Three bosons in a double well, in one dimension

Three bosons (ħ = m = 1) move in the continuum on the whole line, in the potential v(x) = −4.5 exp(−(x + 1.5)²/0.5625) − 4 exp(−(x − 1.5)²/0.5625). They have the Gaussian repulsion w(r) = 0.5 exp(−r²). E is the lowest level, and E′ the second level.

Bounds, including those on v, orbital energies and Onsager's cost, are rounded outwards (lower ones down, upper ones up). Tabulated gaps and the percentage recovered come from the printed numbers.

Cutting the line at ±5 with Neumann conditions can only lower E, and v ≥ −0.001 outside. With one, two or three particles out there, their repulsion dropped and the rest bounded as below, the energy is at least −5.317 − 0.001 = −5.318, −2.836 − 2 × 0.001 = −2.838 or −3 × 0.001 = −0.003. So a lower bound for |x| < 5 holds on the whole line, up to −5.318.

Inside the cuts, orbitals 1 to 5 have energies of at least −2.836, −2.449, −0.445, −0.130, 0.170. Dropping w gives E ≥ −3 × 2.836 = −8.508.

Onsager: w is positive definite, so the three particles with countercharges 1.7 and 0.8 at −1.5 and 1.5 have energy ≥ 0, self-terms included. In place of their repulsion, v gains 1.7w(|x + 1.5|) + 0.8w(|x − 1.5|), at a cost of ½(3 + 1.7² + 0.8²)w(0) + 1.36w(3) ≤ 1.633. The new levels inside the cuts give E ≥ −3 × 2.136 − 1.633 = −8.041, recovering 61% of w's effect (about 0.762).

A preliminary trial state gives E ≤ −7.74. Bazley's inequality w ≥ P[P(w + c)⁻¹P]⁻¹P − c holds for any projection P and shift c > 0. If P keeps the orbital products with energy under the cutoff −7.74 + 3c, all others stay at or above −7.74, and a finite matrix gives the bound. Projected singly, the pairs in the orbitals (1,1,1), even or odd under exchange, would trade means for harmonic means:
pair | number | ⟨w⟩ | 1/⟨1/(w + 0.5)⟩ − 0.5
(1,1) even | 3 | 0.376 | 0.353
First order is about −8.508 + 3 × 0.376 ≈ −7.380. The cutoff −6.24 keeps four states and gives −7.766. The best trial state's main configurations in the first eight orbitals have these uncertified weights.
orbitals | energy | in that matrix's lowest state | in the best trial state (hard-wall orbitals)
(1,1,2) | −2 × 2.836 − 2.449 = −8.121 | 0.9685 | 0.9700
(1,1,1) | −3 × 2.836 = −8.508 | 0.0314 | 0.0291
(1,2,5) | −2.836 − 2.449 + 0.170 = −5.115 | left out | 0.0002
all others | – | 0.0001 | 0.0007

Rayleigh–Ritz with walls at ±5 gives upper bounds, and gaps are relative to w's effect, 0.762.
c | cutoff | Neumann states | lower | upper | gap | time
0.5 | −6.24 | 4 | −7.766 | −7.742 | 3.1% | 20 ms
1 | −4.74 | 14 | −7.756 | −7.743 | 1.7% | 20 ms
2 | −1.74 | 53 | −7.7473 | −7.7453 | 0.26% | 30 ms
3 | 1.26 | 135 | −7.74619 | −7.74573 | 0.060% | 40 ms
5 | 7.26 | 389 | −7.745909 | −7.745858 | 0.0067% | 70 ms
10 | 22.26 | 1296 | −7.745886 | −7.745867 | 0.0025% | 0.74 s
So −7.745886 ≤ E ≤ −7.745867. Even without w, the enclosures of the orbital energies would leave a gap of 8.1×10⁻⁶. The trial state has ⟨Σw⟩ ≈ 0.382 and largest natural occupations 2.115, 0.885, under 0.001, under 0.001, with 2.00 and 1.00 particles nearest to x = −1.5 and 1.5.

The same method encloses the other states.
state | bound without w (inside the cuts) | main orbitals and weight | lower | upper | minus E
second level | −8.121 | (1,1,1), 95% | −7.385837 | −7.385801 | [0.360030, 0.360085]
third level | −7.734 | (1,2,2), 98% | −7.357407 | −7.357376 | [0.388460, 0.388510]

Other repulsions give:
w | E | E′ − E
0.05 exp(−r²) | [−8.39498, −8.39496] | [0.31363, 0.31367]
0.125 exp(−r²) | [−8.22762, −8.22760] | [0.20541, 0.20545]
0.25 exp(−r²) | [−7.96962, −7.96957] | [0.06485, 0.06494]
0.75 exp(−r²) | [−7.55721, −7.55712] | [0.38334, 0.38354]